Extending a lower bound as orbitals are added: 6 electrons in 6 orbitals of [H₂B···H···CH₃]⁻ with H1 2.46 Å from B and 1.09 Å from C

The reacting complex [H₂B···H···CH₃]⁻, with H1 2.46 Å from B and 1.09 Å from C, in a straight line. Bond lengths in Å: B–H4 1.16. We keep 6 electrons in 6 localized RHF/6-31G orbitals, and freeze the other 12. Filled in the mean field: 1 = σ(B–H4), 2 = σ(H1–C), 3 = sp(B). Empty: 4 = p(B), 5 = σ*(H1–C), 6 = σ*(B–H4).

Let a_p and b_p remove an up and a down electron from orbital p, and E_pq = a_p†a_q + b_p†b_q. Then H = Σ h_pq E_pq + ½ Σ (pq|rs) (E_pq E_rs − δ_qr E_ps) is defined by these rounded integrals, with h_pq = h_qp and (pq|rs) = (qp|rs) = (rs|pq). Any others are set to zero. That can drop small repulsion integrals. With that and the rounding, this H is only a model of the active space. Energies are in millihartree.
h11 = −1885, h22 = −1877, h33 = −1588, h44 = −1464, h55 = −1062, h66 = −1103, h12 = 3, h13 = −100, h15 = 18, h16 = −70, h23 = −51, h25 = −139, h26 = −1, h35 = 21, h36 = −54, h56 = 25
(11|11) = 622, (11|22) = 152, (11|33) = 332, (11|44) = 397, (11|55) = 176, (11|66) = 575, (22|22) = 679, (22|33) = 241, (22|44) = 177, (22|55) = 619, (22|66) = 163, (33|33) = 479, (33|44) = 405, (33|55) = 279, (33|66) = 368, (44|44) = 481, (44|55) = 208, (44|66) = 421, (55|55) = 627, (55|66) = 191, (66|66) = 577
(13|13) = 15, (14|14) = 32, (15|15) = 2, (16|16) = 134, (23|23) = 5, (25|25) = 150, (34|34) = 47, (35|35) = 26, (36|36) = 28, (45|45) = 3, (46|46) = 30, (56|56) = 2
(11|12) = 3, (11|15) = 4, (11|16) = −64, (11|23) = 2, (11|25) = 22, (11|26) = −2, (11|35) = −44, (11|36) = 39, (11|56) = −3, (22|12) = −3, (22|13) = 6, (22|15) = −7, (22|16) = 14, (22|23) = −11, (22|25) = 3, (22|26) = 5, (22|35) = 64, (22|36) = −5, (22|56) = −2, (33|13) = 22, (33|15) = −6, (33|16) = 60, (33|23) = 10, (33|25) = 47, (33|35) = −44, (44|13) = 15, (44|16) = 71, (44|23) = 4, (44|25) = 28, (44|35) = −53, (44|36) = 7, (44|56) = 2, (55|12) = −4, (55|13) = 8, (55|15) = −8, (55|16) = 21, (55|25) = 51, (55|26) = 4, (55|35) = 59, (55|36) = −5, (55|56) = −2, (66|12) = 2, (66|13) = 2, (66|15) = 3, (66|16) = −45, (66|23) = 3, (66|25) = 25, (66|26) = −2, (66|35) = −49, (66|36) = 27
(13|15) = −5, (13|16) = 14, (13|35) = −3, (13|36) = 14, (13|56) = −4, (14|34) = 20, (14|45) = −5, (14|46) = 27, (15|16) = −2, (15|25) = −2, (15|36) = −4, (15|56) = 2, (16|25) = 4, (16|35) = −12, (16|36) = −11, (16|56) = 3, (23|25) = 23, (34|45) = −11, (34|46) = 18, (35|36) = −2, (36|56) = −7, (45|46) = −4

We have numbered the empty orbitals roughly in order of falling occupation, from a preliminary diagonalization of the whole active space. We begin with orbitals 1 to 4, dropping every term of H that has another, and then bring back the others one at a time. H, E₀, the operators and the sums over orbitals always refer to the orbitals kept so far.

E₀ is the lowest energy of this finite-basis H for 6 electrons with total spin 0. ⟨H⟩ is linear in the moments γ_pq = ⟨E_pq⟩ and Γ(pq|rs) = ⟨E_pq E_rs⟩ − δ_qr γ_ps, the spin-free one- and two-electron reduced density matrices (RDMs). As H is real, we can take the state to be real, with γ_pq = γ_qp and Γ(pq|rs) = Γ(rs|pq) = Γ(qp|sr). Minimizing ⟨H⟩ over all values of the moments that meet a chosen set of necessary conditions is a semidefinite program, and gives a lower bound (the variational 2-RDM method, or bootstrap).

Our operators are the excitations E_pq, the triplet excitations M_pq = √6 b_p†a_q, the singlet pairs S_pq = b_q a_p + b_p a_q, the triplet pairs T_pq = √6 a_q a_p, the hole pairs S† and T†, and c_p = √2 a_p and c†. The square roots only clear fractions. Averaging a state over all directions of its spin leaves γ and Γ unchanged, so we always do so, for trial states too. Then γ and Γ determine the averages of our operators' products. Normal ordering gives
⟨M_pq†M_rs⟩ = 3δ_pr γ_qs − Γ(qp|rs) − 2Γ(qs|rp)
⟨S_pq†S_rs⟩ = Γ(pr|qs) + Γ(ps|qr)
⟨T_pq†T_rs⟩ = Γ(pr|qs) − Γ(ps|qr)
For holes, add 2δ_pq w_rs + 2δ_rs w_pq − δ_ps w_rq − δ_rq w_ps to each Γ(pq|rs), where w = δ − γ.

The N-representability conditions that we impose are:
- Sum rules, two for the number of electrons and one for the total spin: Σ γ_pp = 6, Σ_r Γ(pq|rr) = 5γ_pq and Σ_r Γ(pr|rq) = −γ_pq.
- Box bounds: 0 ≤ γ_pp ≤ 2, 0 ≤ Γ(pp|qq) ≤ 4, and any other γ is within ±1 and Γ within ±2.
- ⟨A†A⟩ ≥ 0 for each single operator A above.
- The square O†O has ⟨O†O⟩ ≥ 0 for every real combination O of the operators in a chosen basis, so that their moment matrix ⟨A†B⟩ is positive semidefinite. It has a block for each type of operator, and the constant 1 counts as type E. Complete blocks give the P (S, T), Q (S†, T†) and G (E, M) conditions. With only two holes, as at the start, Q alone would already be exact.

This H is small enough to diagonalize, so we do that first. To make a trial state, we take the main kets of the exact lowest state, and optimize and round their amplitudes. This trial state, which we don't normalize, gives an upper bound. In its kets, pq creates the singlet pair a_p†b_q† + a_q†b_p†, and pp creates a_p†b_p†.
ψ = 100|11 22 33⟩ − 20|11 22 44⟩ − 3|22 33 44⟩ − |11 23 44⟩
Its energy is U ≈ −6070.226, and its correlation energy, counted from its first ket, is 10.2. The orbitals hold 2.00, 2.00, 1.92 and 0.08 electrons. By the gap we mean U minus the lower bound, and by a gain or loss a rise or fall of the lower bound. We also solve with complete blocks beforehand, and use that bound and E₀ to judge our progress and decide when to stop.

We start with an empty basis. The bound is then −6753.

At each step we look for single operators or small groups that would rule out the current minimizer, and shortlist them, mainly by cheap estimates that use ψ. We try each candidate by solving again, and keep the one that raises the bound most per operator. Those that we show or work through are picked afterwards: the winner, and a sample that favours large gains and violations. Choices are made before rounding, and ties or very near ties are broken arbitrarily. Gains, losses and computed bounds follow from the rounded gaps, so a very small gain or loss shows as zero. Moments, matrix entries, weights and other diagnostics are each rounded from unrounded values, so they can disagree in the last digits, or show as zero when small. Numbers are computed in floating point unless they are called proved. Proved bounds are rounded outwards, and the windows between them come from the printed numbers, as do percentages. By the minimizer we mean the optimal moments, taken near their analytic centre if they aren't unique.

In tables, O combines the new operators, and perhaps some already in the basis, so that its square has a negative average at the minimizer.

Steps 1 to 5, showing only what we keep:
step | gap | add | O | ⟨O†O⟩ | in ψ | gain
1 | 683 | S11, S13, S33, S44 | S44 + 0.7 S33 + 0.6 S13 + 0.4 S11 | −14 | 2.2 | 264
2 | 419 | M12, M22, M32 | M12 + M22 + M32 | −34 | 0.2 | 156
3 | 262.5 | M23 | M23 − 0.9 M32 | −10 | 0.2 | 35.3
4 | 227.2 | M21 | M21 + M22 | −6.0 | <0.01 | 38.5
5 | 188.7 | E14, E34 | E14 + E34 | −4.0 | 0.08 | 62.0

The dual solution is a certificate: it writes ⟨H⟩ as the bound plus nonnegative terms, such as weighted squares. A term's slack is its value in ψ, so the slacks add up to the gap and show where the bound, or ψ, falls short. In a tight certificate, an operator's square can therefore have a large weight only if the operator nearly annihilates ψ. A certificate's split into squares isn't unique, so squares that we quote in different places can come from different splits.

Step 6. The gap is 126.7. We try 22 candidates, and show 11.
Terms with most slack, taking at most one from each block: the square of S13 − 0.86 S11 − 0.16 S33 − 0.04 S44 with weight 13 has 67; 12(2 + Γ(23|33)) has 24.
(a) The minimizer has Γ(11|12) = −2 (0.00 in ψ; coefficient 6 in ⟨H⟩, counting every term with this moment) and Γ(11|13) = 1.41 (0.00 in ψ; coefficient 0 in ⟨H⟩). For A = S11†, B = S12† and C = S13†,
⟨A†A⟩ = 4 − 4γ11 + 2Γ(11|11) = 0
⟨A†B⟩ = −2γ12 + 2Γ(11|12) = −4.00, ⟨B†B⟩ = 2 − γ11 − γ22 + Γ(11|22) + Γ(12|21) = 0
⟨A†C⟩ = −2γ13 + 2Γ(11|13) = 2.82, ⟨B†C⟩ = −γ23 + Γ(11|23) + Γ(12|31) = 3.00, ⟨C†C⟩ = 2 − γ11 − γ33 + Γ(11|33) + Γ(13|31) = 0.00
So O = A + B − 0.9C has ⟨O†O⟩ = −18, against less than 0.1 in ψ.
Adding S11†, S12† and S13† gains 76.0.
(b) The minimizer has Γ(11|12) = −2 (0.00 in ψ; coefficient 6 in ⟨H⟩), γ11 = 2.00, Γ(11|11) = 2.00, Γ(11|22) = 4.00 and Γ(12|21) = −2.00. For O = M11 − M21,
⟨O†O⟩ = [3γ11 − 3Γ(11|11)] + [3γ11 − 2Γ(11|22) − Γ(12|21)] + 6Γ(11|12) = 0.00 + 0.00 − 12.00 = −12.00, against less than 0.1 in ψ.
Adding M11 gains 20.0.
(c) The minimizer has Γ(11|13) = 1.41 (0.00 in ψ; coefficient 0 in ⟨H⟩), Γ(11|23) = 2 (0.01 in ψ; coefficient 4 in ⟨H⟩), Γ(11|33) = 3.99, Γ(12|31) = 1.00 and Γ(13|31) = −1.99. For O = S12 − 0.9 S13 + 0.8 S11,
⟨O†O⟩ = [Γ(11|22) + Γ(12|21)] + 0.81[Γ(11|33) + Γ(13|31)] + 1.28Γ(11|11) − 1.8[Γ(11|23) + Γ(12|31)] + 3.2Γ(11|12) − 2.88Γ(11|13) = 2.00 + 1.62 + 2.56 − 5.40 − 6.40 − 4.06 = −9.68, against 6.1 in ψ.
Adding S12 gains 19.3.
Gains from other candidates: E11, E13 and E31 → 45.9; E13 and E31 → 12.4; M13 → 8.0; M33 → 24.0; S23 → 7.0; S11†, S12† and S33† → 24.8; S11† and S13† → 56.1; S23† and S33† → 24.0.
We keep S11† and S13†. Since S11† puts an electron into the nearly full σ(B–H4), it nearly annihilates ψ, and its square averages to only 0.0035 there. The new certificate has S11† in the square of S11† − 0.11 S13†, with weight 98.

Steps 7 to 11, showing only what we keep:
step | gap | add | O | ⟨O†O⟩ | in ψ | gain
7 | 70.6 | M33 | M23 − M33 | −12 | <0.1 | 24.1
8 | 46.5 | S33† | S11† + S33† | −6.8 | 0.20 | 13.6
9 | 32.9 | M11 | M11 − M21 | −12 | <0.1 | 12.1
10 | 20.81 | M13 | M12 + M13 | −5.8 | 0.01 | 9.23
11 | 11.58 | S44† | S11† + 0.5 S33† + 0.3 S44† | −0.27 | 0.11 | 11.37

With 18 operators added, the gap is 0.213. We stop here, and accept this gap against the 0.053 that complete blocks would leave. We try removing each operator in turn, and drop E14, E34, S11, S13, S33 and S44, which add little. The gap is then 0.213.

The sum-of-squares certificate for the conditions that we chose, rounded to rational numbers and verified in exact arithmetic, proves E₀ ≥ −6070.439.

With the trial state, we have proved −6070.439 ≤ E₀ ≤ −6070.225, a window of 0.214, or 2.1% of ψ's correlation energy. Our earlier diagonalization gave E₀ ≈ −6070.278, so the lower bound is off by 0.161 and the upper by 0.053.

Now bring back orbital 5, σ*(H1–C). That can lower E₀, so the last lower bound need not hold.

As before, we first diagonalize H, solve with complete blocks, and make a trial state:
ψ = 500|11 22 33⟩ − 98|11 22 44⟩ − 42|11 33 55⟩ − 13|22 33 44⟩ + 8|11 44 55⟩ − 7|11 22 55⟩ − 6|11 23 44⟩ − 3|11 25 44⟩ + 3|13 22 44⟩ + 2|11 35 44⟩
Its energy is U ≈ −6083.273, and its correlation energy, counted from its first ket, is 23. The orbitals hold 2.00, 1.99, 1.93, 0.08 and 0.01 electrons, each rounded separately.

With the basis that we have, the bound is −8344.

No operator in the basis acts on the new orbital yet. So for as long as box bounds account for over 30% of the gap, we try whole classes of operators that do, and keep the class that gains most per operator if it closes at least a fifth of the gap. The gap is 2261.
Slack in each block or other part of the certificate, leaving out any that rounds to zero: box bounds 2248, single operators 11, M 2.
The off-diagonal moments that lower the minimizer's energy most, relative to ψ, are Γ(25|25) = −2 (−0.17 in ψ; coefficient 150 in ⟨H⟩), Γ(22|35) = −2 (0.00 in ψ; coefficient 128 in ⟨H⟩), Γ(35|55) = −2 (0.00 in ψ; coefficient 118 in ⟨H⟩) and Γ(35|44) = 2 (0.00 in ψ; coefficient −106 in ⟨H⟩).
add | gain
E15, E25, E35, E45 | 88
E15, E25, E35, E45, E51, E52, E53, E54, E55 | 731
E51, E52, E53, E54 | 2
M15, M25, M35, M45 | 1121
M15, M25, M35, M45, M51, M52, M53, M54, M55 | 2041
M51, M52, M53, M54 | 664
S15, S25, S35, S45, S55 | 455
S15†, S25†, S35†, S45†, S55† | 680
T15, T25, T35, T45 | 0
T15†, T25†, T35†, T45† | 0
We keep M15, M25, M35 and M45.

The gap is 1140.
Slack by part: box bounds 1125, single operators 8, M 6, S† 1.
Terms with most slack: 174(2 − Γ(35|44)) has 348; 150(2 + Γ(25|25)) has 275.
Off the diagonal, the energy is lowered most by Γ(25|25) = −2 (−0.17 in ψ; coefficient 150 in ⟨H⟩), Γ(35|55) = −2 (0.00 in ψ; coefficient 118 in ⟨H⟩), Γ(35|44) = 2 (0.00 in ψ; coefficient −106 in ⟨H⟩) and Γ(25|55) = −2 (0.00 in ψ; coefficient 102 in ⟨H⟩).
add | gain
E15, E25, E35, E45 | 74
E15, E25, E35, E45, E51, E52, E53, E54, E55 | 635
E51, E52, E53, E54 | 2
M51, M52, M53, M54 | 365
M51, M52, M53, M54, M55 | 920
S15, S25, S35, S45, S55 | 581
S15†, S25†, S35†, S45†, S55† | 302
T15, T25, T35, T45 | 73
T15†, T25†, T35†, T45† | 72
We keep M51, M52, M53, M54 and M55.

Step 1. The gap is 219.5. We try 22 candidates, and show 11.
Terms with most slack: the square of S44† + 0.35 S33† + 0.24 S13† + 0.12 S11† with weight 32 has 105; 22(2 − Γ(34|54)) has 44.
(a) The minimizer has Γ(34|54) = 2 (0.00 in ψ; coefficient −22 in ⟨H⟩), γ33 = 1.33, γ44 = 1.12, Γ(33|44) = 1.01, Γ(34|43) = −0.32, Γ(44|55) = 0.80 and Γ(45|54) = 0.56. For O = M54 + 0.9 M43,
⟨O†O⟩ = [3γ44 − 2Γ(44|55) − Γ(45|54)] + 0.81[3γ33 − 2Γ(33|44) − Γ(34|43)] − 5.4Γ(34|54) = 1.20 + 1.85 − 10.80 = −7.75, against 4.9 in ψ.
Adding M43 gains 86.2.
(b) The minimizer has Γ(14|54) = 2 (0.00 in ψ; coefficient −10 in ⟨H⟩), γ11 = 1.56, Γ(11|44) = 1.35 and Γ(14|41) = −0.67. For O = M54 + 0.9 M41,
⟨O†O⟩ = [3γ44 − 2Γ(44|55) − Γ(45|54)] + 0.81[3γ11 − 2Γ(11|44) − Γ(14|41)] − 5.4Γ(14|54) = 1.20 + 2.15 − 10.80 = −7.45, against 4.9 in ψ.
Adding M41 gains 19.9.
(c) The minimizer has γ55 = 0.72. For O = M45 + 0.9 M34,
⟨O†O⟩ = [3γ55 − 2Γ(44|55) − Γ(45|54)] + 0.81[3γ44 − 2Γ(33|44) − Γ(34|43)] − 5.4Γ(34|54) = 0.00 + 1.34 − 10.80 = −9.46, against 0.22 in ψ.
Adding M34 gains 56.5.
Gains from other candidates: E14, E34 and E45 → 64.1; E22, E35 and E44 → 68.1; E34 and E45 → 21.4; M14 → 19.9; S15, S35 and S44 → 55.0; S35 and S44 → 38.0; S15† → 21.0; S35† → 46.4.
We keep M43, which moves an electron from sp(B) to p(B) and flips its spin. The new certificate has M43 in the square of M45 + 0.3 M43 + 0.23 M54, with weight 53, and its cross terms with M43 supply −64 of the coefficient −106 of Γ(35|44) in ⟨H⟩.

If a square averages to −v at the minimizer, forcing it up to zero should raise the bound by about kv²/2, where k is its stiffness. A new operator often gains more than that, since it allows other squares too. One extra solve gives the stiffness of every square: 1/k = gᵀ(∇²Φ)⁻¹g, where g is the gradient of that average with respect to the independent moments, and Φ = −μ Σ log det is the interior-point solver's barrier, summed over the blocks and scalar inequalities, at the central path's point with μ = gap/200. These estimates can be a poor guide, so we leave them out at steps where box bounds account for much of the gap.

Step 2. The gap is 133.3. We try 22 candidates, and show 10.
Slack by part: box bounds 20, single operators 2, M 92, S† 19.
(a) The minimizer has Γ(14|54) = 2 (0.00 in ψ; coefficient −10 in ⟨H⟩), Γ(11|55) = 1.13, Γ(15|51) = −0.57 and Γ(44|44) = 0. For O = S44 − 0.9 S15,
⟨O†O⟩ = 2Γ(44|44) + 0.81[Γ(11|55) + Γ(15|51)] − 3.6Γ(14|54) = 0.00 + 0.45 − 7.20 = −6.75, against 0.16 in ψ.
Adding S15 and S44 would give the enlarged matrix the lowest eigenvalue −3.7, whose eigenvector's square has stiffness 30, which suggests a gain of 205, except that a gain can't exceed the gap. They gain 18.8.
(b) The minimizer has γ55 = 0.57 (0.01 in ψ) and γ35 = 0.26 (0.00 in ψ; coefficient 42 in ⟨H⟩). For A = T25† and B = T23†,
⟨A†A⟩ = 6 − 3γ22 − 3γ55 + Γ(22|55) − Γ(25|52) = 0
⟨A†B⟩ = −3γ35 + Γ(22|35) − Γ(23|52) = −1.66, ⟨B†B⟩ = 6 − 3γ22 − 3γ33 + Γ(22|33) − Γ(23|32) = 1.19
So O = A + 0.7B has ⟨O†O⟩ = −1.7, against less than 0.01 in ψ.
Adding T23† and T25† would give eigenvalue −1.2 and stiffness 49, so we expect 35. They gain 47.3.
(c) The minimizer has Γ(22|44) = 1.47 (0.15 in ψ) and Γ(34|54) = 0.51 (0.00 in ψ; coefficient −22 in ⟨H⟩). For A = M24, B = M54 and C = M43,
⟨A†A⟩ = 3γ44 − 2Γ(22|44) − Γ(24|42) = 0
⟨A†B⟩ = −Γ(24|45) − 2Γ(25|44) = 0.17, ⟨B†B⟩ = 3γ44 − 2Γ(44|55) − Γ(45|54) = 1.13
⟨A†C⟩ = −3Γ(24|34) = 0, ⟨B†C⟩ = −3Γ(34|54) = −1.52, ⟨C†C⟩ = 3γ33 − 2Γ(33|44) − Γ(34|43) = 2.06
So O = A − 0.8B − 0.6C has ⟨O†O⟩ = −0.27, against 2.3 in ψ.
Adding M24 would give eigenvalue −0.14 and stiffness 0.11, so we expect less than 0.1. It gains 0.1.
Gains from other candidates: E14, E34 and E45 → 32.5; M14 → 20.2; M31 → 11.8; M41 → 18.6; S15† → 19.7; S25† → 10.9; T14†, T34† and T45† → 19.0.
We keep T23† and T25†. Since T23† puts an electron into the nearly full σ(H1–C), it nearly annihilates ψ, and its square averages to only 0.0018 there. The new certificate has T23† in the square of T25† + 0.25 T23†, with weight 152, and its cross terms with T23† supply 77 of the coefficient 128 of Γ(22|35) in ⟨H⟩.

Steps 3 to 10, showing only what we keep:
step | gap | add | O | ⟨O†O⟩ | in ψ | gain
3 | 86.0 | M14 | M14 + M45 | −12 | <0.1 | 21.8
4 | 64.2 | S35† | S35† − 0.8 S33† − 0.7 S44† | −1.1 | 1.2 | 11.7
5 | 52.5 | S22†, S55† | S22† + 0.4 S55† | −0.49 | 0.40 | 34.8
6 | 17.73 | S25† | S25† + 0.6 S35† | −0.063 | 0.022 | 3.31
7 | 14.42 | M34 | M45 + 0.8 M34 | −0.69 | 0.18 | 2.83
8 | 11.59 | S22, S33, S44, S55 | S44 + 0.9 S55 + 0.3 S33 + 0.1 S22 | −0.18 | 0.039 | 5.15
9 | 6.44 | S23† | S23† + S25† | −0.048 | 0.0016 | 1.32
10 | 5.12 | M31 | M13 + 0.6 M35 + 0.3 M31 | −0.029 | 0.0075 | 0.90

With 24 operators added, the gap is 4.22. We stop here to keep the program small. We try removing each operator in turn, and drop M43 and M51, which add little. The gap is then 4.27.

The sum-of-squares certificate for the conditions that we chose, rounded to rational numbers and verified in exact arithmetic, proves E₀ ≥ −6087.55.

With the trial state, we have proved −6087.55 ≤ E₀ ≤ −6083.27, a window of 4.28, or 19% of ψ's correlation energy. Our earlier diagonalization gave E₀ ≈ −6083.36, so the lower bound is off by 4.19 and the upper by 0.09.

Now bring back orbital 6, σ*(B–H4).

As before, we first diagonalize H, solve with complete blocks, and make a trial state:
ψ = 200|11 22 33⟩ − 39|11 22 44⟩ − 17|11 33 55⟩ − 16|22 33 66⟩ − 5|22 33 44⟩ − 3|11 22 55⟩ − 3|11 22 66⟩ + 3|11 44 55⟩ + 3|22 44 66⟩ − 2|11 23 44⟩ − 2|13 22 66⟩ + |16 22 35⟩ + |33 55 66⟩
Its energy is U ≈ −6094.380, and its correlation energy, counted from its first ket, is 34. The orbitals hold 1.99, 1.99, 1.93, 0.07, 0.01 and 0.01 electrons.

With the basis that we have, the bound is −9043.

The gap is 2949.
Slack by part: box bounds 2932, single operators 6, M 7, S 1, S† 3.
Off the diagonal, the energy is lowered most by Γ(16|44) = −2 (0.00 in ψ; coefficient 142 in ⟨H⟩), Γ(11|16) = 2 (0.00 in ψ; coefficient −128 in ⟨H⟩), Γ(16|16) = −2 (−0.16 in ψ; coefficient 134 in ⟨H⟩) and Γ(16|33) = −2 (0.00 in ψ; coefficient 120 in ⟨H⟩).
add | gain
E16, E26, E36, E46, E56 | 129
E16, E26, E36, E46, E56, E61, E62, E63, E64, E65, E66 | 844
E61, E62, E63, E64, E65 | 32
M16, M26, M36, M46, M56 | 1648
M16, M26, M36, M46, M56, M61, M62, M63, M64, M65, M66 | 2752
M61, M62, M63, M64, M65 | 1462
S16, S26, S36, S46, S56, S66 | 905
S16†, S26†, S36†, S46†, S56†, S66† | 1753
T16, T26, T36, T46, T56 | 109
T16†, T26†, T36†, T46†, T56† | 154
We keep M16, M26, M36, M46 and M56.

The gap is 1301.
Slack by part: box bounds 1272, single operators 1, M 18, S 1, S† 9.
Off the diagonal, the energy is lowered most by Γ(16|44) = −2 (0.00 in ψ; coefficient 142 in ⟨H⟩), Γ(16|16) = −2 (−0.16 in ψ; coefficient 134 in ⟨H⟩) and Γ(16|66) = 2 (0.00 in ψ; coefficient −90 in ⟨H⟩).
add | gain
E16, E26, E36, E46, E56 | 116
E16, E26, E36, E46, E56, E61, E62, E63, E64, E65, E66 | 769
E61, E62, E63, E64, E65 | 43
M61, M62, M63, M64, M65 | 872
M61, M62, M63, M64, M65, M66 | 1104
S16, S26, S36, S46, S56, S66 | 617
S16†, S26†, S36†, S46†, S56†, S66† | 675
T16, T26, T36, T46, T56 | 133
T16†, T26†, T36†, T46†, T56† | 129
We keep M61, M62, M63, M64, M65 and M66.

Steps 1 to 5, showing only what we keep:
step | gap | add | O | ⟨O†O⟩ | in ψ | gain
1 | 197.2 | S66† | S11† + 0.7 S66† | −1.4 | 1.5 | 78.3
2 | 118.9 | S16† | S16† − 0.8 S11† − 0.4 S66† | −1.0 | 0.45 | 56.3
3 | 62.6 | S35 | S35 + S55 | −0.71 | 0.043 | 17.3
4 | 45.3 | T35† | T23† − 0.7 T35† | −0.87 | 0.11 | 6.2
5 | 39.1 | S25 | S25 + 0.8 S55 + 0.1 S22 | −0.16 | 0.005 | 5.8

Step 6. The gap is 33.3. We try 29 candidates, and show 8.
Terms with most slack: the square of M15 + 0.8 M16 − 0.42 M11 − 0.34 M36 + … with weight 32 has 7; the square of S11† + 0.56 S13† + 0.53 S33† − 0.51 S16† + … with weight 54 has 3.9.
(a) The minimizer has Γ(46|46) = −0.077 (0.01 in ψ; coefficient 30 in ⟨H⟩), Γ(44|44) = 0.06 and Γ(66|66) = 0. For O = S66 + 0.7 S44,
⟨O†O⟩ = 2Γ(66|66) + 0.98Γ(44|44) + 2.8Γ(46|46) = 0.000 + 0.059 − 0.216 = −0.157, against 0.13 in ψ.
Adding S66 would give eigenvalue −0.18 and stiffness 110, so we expect 1.8. It gains 2.7.
(b) The minimizer has Γ(44|44) = 0.0560 (0.075 in ψ), Γ(33|33) = 1.578 (1.93 in ψ), Γ(45|46) = 0.0129 (0.000 in ψ; coefficient −8 in ⟨H⟩), Γ(34|34) = −0.2801, Γ(35|36) = 0.049, Γ(55|66) = 0.181 and Γ(56|65) = −0.081. For O = S44 − 0.4 S56 + 0.2 S33,
⟨O†O⟩ = 2Γ(44|44) + 0.16[Γ(55|66) + Γ(56|65)] + 0.08Γ(33|33) − 1.6Γ(45|46) + 0.8Γ(34|34) − 0.32Γ(35|36) = 0.1120 + 0.0160 + 0.1262 − 0.0206 − 0.2241 − 0.0157 = −0.0062, against 0.0034 in ψ.
Adding S56 would give eigenvalue −0.015 and stiffness 270, so we expect less than 0.1. It gains 0.1.
(c) The minimizer has Γ(16|35) = 0.65 (0.02 in ψ; coefficient −24 in ⟨H⟩) and Γ(33|66) = 0.14 (0.02 in ψ). For A = M36, B = M35 and C = M51,
⟨A†A⟩ = 3γ66 − 2Γ(33|66) − Γ(36|63) = 0.10
⟨A†B⟩ = 3γ56 − 2Γ(33|56) − Γ(35|63) = −0.09, ⟨B†B⟩ = 3γ55 − 2Γ(33|55) − Γ(35|53) = 0.20
⟨A†C⟩ = −Γ(15|36) − 2Γ(16|35) = −0.92, ⟨B†C⟩ = −3Γ(15|35) = −0.09, ⟨C†C⟩ = 3γ11 − 2Γ(11|55) − Γ(15|51) = 5.47
So O = A + 0.4B + 0.2C has ⟨O†O⟩ = −0.10, against 0.23 in ψ.
Adding M51 would give eigenvalue −0.16 and stiffness 210, so we expect 2.7. It gains 5.0.
Gains from other candidates: E16, E44 and E53 → 3.6; E16 and E53 → 1.5; E16, E53 and E61 → 3.1; S56† → 1.8; T36† → 0.1.
We keep M51, which moves an electron from σ(B–H4) to σ*(H1–C) and flips its spin.

Step 7. The gap is 28.32. We try 29 candidates, and show 8.
Slack by part: box bounds 0.3, single operators 1.5, M 17.8, S 1.4, S† 6.3, T† 1.0.
(a) The minimizer has Γ(23|55) = 0.10 (0.00 in ψ; coefficient 0 in ⟨H⟩), Γ(25|53) = −0.06 (0.00 in ψ; coefficient 0 in ⟨H⟩), Γ(35|53) = 0.05 (−0.01 in ψ; coefficient 26 in ⟨H⟩), Γ(22|55) = 0.01, Γ(25|52) = 0.01 and Γ(33|55) = 0.05. For O = T25 − T35,
⟨O†O⟩ = [Γ(22|55) − Γ(25|52)] + [Γ(33|55) − Γ(35|53)] − 2[Γ(23|55) − Γ(25|53)] = 0.00 + 0.00 − 0.32 = −0.32, against 0.043 in ψ.
Adding T25 and T35 would give eigenvalue −0.16 and stiffness 64, so we expect 0.82. They gain 1.24.
(b) The minimizer has Γ(16|66) = 0.05 (0.00 in ψ; coefficient −90 in ⟨H⟩), Γ(16|16) = −0.30 (−0.16 in ψ; coefficient 134 in ⟨H⟩), Γ(11|11) = 1.86, Γ(11|16) = 0.07, Γ(11|66) = 0, Γ(16|61) = 0 and Γ(66|66) = 0. For O = S66 − 0.7 S16 + 0.2 S11,
⟨O†O⟩ = 2Γ(66|66) + 0.49[Γ(11|66) + Γ(16|61)] + 0.08Γ(11|11) − 2.8Γ(16|66) + 0.8Γ(16|16) − 0.56Γ(11|16) = 0.00 + 0.00 + 0.15 − 0.14 − 0.24 − 0.04 = −0.27, against 0.060 in ψ.
Adding S11, S16 and S66 would give eigenvalue −0.26 and stiffness 170, so we expect 5.7. They gain 7.43, and separately they gain 0.10, 0.90 and 2.21.
(c) The minimizer has Γ(23|55) = 0.10 (0.00 in ψ; coefficient 0 in ⟨H⟩) and Γ(12|55) = 0.07 (0.00 in ψ; coefficient −8 in ⟨H⟩). For A = S25, B = S15 and C = S35,
⟨A†A⟩ = Γ(22|55) + Γ(25|52) = 0.012
⟨A†B⟩ = Γ(12|55) + Γ(15|52) = 0.023, ⟨B†B⟩ = Γ(11|55) + Γ(15|51) = 0.06
⟨A†C⟩ = Γ(23|55) + Γ(25|53) = 0.035, ⟨B†C⟩ = Γ(13|55) + Γ(15|53) = −0.016, ⟨C†C⟩ = Γ(33|55) + Γ(35|53) = 0.11
So O = A − 0.4B − 0.4C has ⟨O†O⟩ = −0.012, against 0.0051 in ψ.
Adding S15 would give eigenvalue −0.022 and stiffness 580, so we expect 0.14. It gains 0.39.
Gains from other candidates: M24 → 0.80; S23 → 0.80; S36 → 0.31; S66 → 2.21; S56† → 1.05.
We keep S11, S16 and S66. To see why S66 and S11 go together, note that S66|22 33 66⟩ = S11|11 22 33⟩. These kets have amplitudes −16 and 200 in ψ, so they cancel in S66 + 0.08 S11. Its square averages to 0.0016 in ψ, against 0.027 for S66 alone. The new certificate has S11 in the square of S16 − 0.49 S66 − 0.19 S44 − 0.08 S11 + …, with weight 119, and its cross terms with S11 supply −37 of the coefficient −128 of Γ(11|16) in ⟨H⟩.

Step 8. The gap is 20.89. We try 29 candidates, and show 6.
Slack by part: single operators 0.6, M 13.6, S 2.2, S† 3.6, T† 0.9.
Off the diagonal, the energy is lowered most by Γ(11|35) = 0.21 (0.00 in ψ; coefficient −88 in ⟨H⟩), Γ(16|16) = −0.26 (−0.16 in ψ; coefficient 134 in ⟨H⟩), Γ(16|44) = −0.09 (0.00 in ψ; coefficient 142 in ⟨H⟩) and Γ(25|33) = −0.09 (0.00 in ψ; coefficient 94 in ⟨H⟩).
add | lowest eigenvector of the enlarged matrix | eigenvalue −v | eigenvector's square in ψ | k | kv²/2 | gain
M24 | 0.7 M24 − 0.6 M14 + 0.2 M54 + 0.2 M64 + … | −0.17 | 0.027 | 1.5 | 0.02 | 0.73
M43 | 0.6 M46 − 0.6 M34 − 0.3 M14 + 0.2 M43 + … | −0.10 | 0.027 | 190 | 1.0 | 1.50
S36 | 0.7 S44 + 0.7 S36 + 0.2 S33 − 0.08 S35 + … | −0.12 | 0.008 | 260 | 1.9 | 2.14
S56 | 0.7 S44 − 0.6 S56 − 0.4 S25 + 0.2 S33 + … | −0.030 | 0.0049 | 240 | 0.11 | 0.42
S56† | 0.7 S13† + 0.5 S33† + 0.4 S22† − 0.09 S56† + … | −0.015 | 0.027 | 2400 | 0.27 | 0.68
T25, T35 | 0.7 T25 − 0.7 T35 | −0.072 | 0.021 | 100 | 0.26 | 0.40
We keep S36, which takes a singlet pair from sp(B) and σ*(B–H4). The new certificate has S36 in the square of S16 − 0.37 S66 − 0.3 S36 − 0.26 S44 + …, with weight 112, and its cross terms with S36 supply all of the coefficient 36 of Γ(34|64) in ⟨H⟩.

Step 9. The gap is 18.75. We try 27 candidates, and show 9.
add | eigenvector | −v | in ψ | k | kv²/2 | gain
M43 | 0.8 M14 + 0.5 M34 + 0.3 M45 − 0.1 M43 + … | −0.057 | 0.032 | 190 | 0.31 | 0.41
S13 | 0.9 S44 − 0.4 S66 − 0.2 S55 + 0.1 S13 + … | −0.021 | 0.023 | 470 | 0.10 | 0.34
S15 | 0.6 S44 − 0.5 S15 + 0.4 S25 + 0.3 S55 + … | −0.015 | 0.0070 | 1500 | 0.17 | 0.50
S26† | 0.7 S22† + 0.6 S26† − 0.3 S23† − 0.2 S25† + … | −0.023 | 0.0069 | 210 | 0.06 | 0.36
S56† | 0.7 S13† + 0.4 S33† + 0.4 S11† − 0.09 S56† + … | −0.015 | 0.023 | 2500 | 0.28 | 0.69
T25, T35 | 0.7 T25 − 0.7 T35 | −0.061 | 0.021 | 110 | 0.20 | 0.35
T13† | 0.6 T23† − 0.6 T13† − 0.4 T35† + 0.3 T25† | −0.053 | 0.044 | 85 | 0.12 | 0.37
T26† | 0.8 T23† − 0.5 T35† − 0.2 T25† − 0.2 T26† | −0.0043 | 0.054 | 600 | 0.01 | 0.03
T36† | 0.9 T25† + 0.3 T35† − 0.3 T23† − 0.1 T36† | −0.0039 | 0.021 | 2000 | 0.02 | 0.08
We keep S56†, which puts a singlet pair into σ*(H1–C) and σ*(B–H4).

Step 10. The gap is 18.06. We try 45 candidates, and show 6.
Terms with most slack: the square of M13 − 0.56 M16 + 0.45 M11 + 0.4 M36 + … with weight 50 has 3.0; the square of S25† + 0.62 S22† − 0.48 S13† − 0.46 S11† + … with weight 86 has 1.2.
Gains from some candidates: M24 → 0.54; S15 → 0.44; S12† → 0.49; S26† → 0.39; T13† → 0.39; T13†, T15† and T56† → 0.70.
A larger group can help where its members can't. So when progress is slow, we may also add many of a block's operators at once, and repeatedly drop those that the certificate needs least. Of the groups along the way that are small enough for one step (never over 14) and keep over 15% of the gain that the pruning starts with, we take the one that gains most per operator. Blocks that are hardly violated or lack fewer than four operators are left out. A dash means that the operators added gain too little to be worth pruning, or that pruning left no such group.
block | lowest eigenvalue if complete | missing operators | gain from all | group left by pruning | its gain | per operator
E | −0.25 | 37 | 13.57 | 1, E16, E22, E25, E33, E53, E55, E61 | 8.90 | 1.11
M | −0.19 | 5 | 1.00 | – | – | –
S | −0.038 | 11 | 1.73 | S15, S23, S34, S45, S46 | 1.24 | 0.25
S† | −0.062 | 9 | 0.91 | – | – | –
T | −0.12 | 15 | 1.52 | T14, T16, T23, T25, T34, T35, T45, T46 | 1.00 | 0.13
T† | −0.11 | 12 | 1.55 | T12†, T13†, T15†, T16†, T24†, T26†, T34†, T56† | 1.44 | 0.18
We keep the constant, E16, E22, E25, E33, E53, E55 and E61.

With 30 operators added, the gap is 9.16. We stop here to keep the program small. We try removing each operator in turn, and drop M34, M62, M64 and T35†, which add little. The gap is then 9.32.

The sum-of-squares certificate for the conditions that we chose, rounded to rational numbers and verified in exact arithmetic, proves E₀ ≥ −6103.70. These are some of its main squares:
weight | operator | slack
266 | E55 + 0.88 E22 + 0.34 E25 − 2.03 + … | 1.9
159 | S55 + 0.35 S35 − 0.17 S25 + 0.1 S22 + … | 0.6
120 | S11† − 0.62 S16† + 0.14 S33† + 0.1 S66† + … | 0.3
107 | S22† + 0.1 S35† + 0.1 S55† + 0.1 S23† + … | 0.2
53 | S13† + 0.85 S16† + 0.73 S33† + 0.18 S44† + … | 0.5
The sum E22 + E55 counts the electrons in σ(H1–C) and σ*(H1–C) together, and that number fluctuates much less than its parts: its variance is 0.0011 in ψ, against 0.029 for E55 alone.

With the trial state, we have proved −6103.70 ≤ E₀ ≤ −6094.37, a window of 9.33, or 27% of ψ's correlation energy. Our earlier diagonalization gave E₀ ≈ −6094.88, so the lower bound is off by 8.82 and the upper by 0.51.

Here is a summary, with the gaps that complete blocks would leave, alone and with the T1 and T2 conditions (⟨O†O + OO†⟩ ≥ 0 for every cubic O):
orbitals | operators kept | gap | with P, Q and G | with T1 and T2 too
4 | 12 | 0.213 | 0.053 | 0.053
5 | 34 | 4.27 | 0.758 | 0.085
6 | 60 | 9.32 | 4.12 | 0.515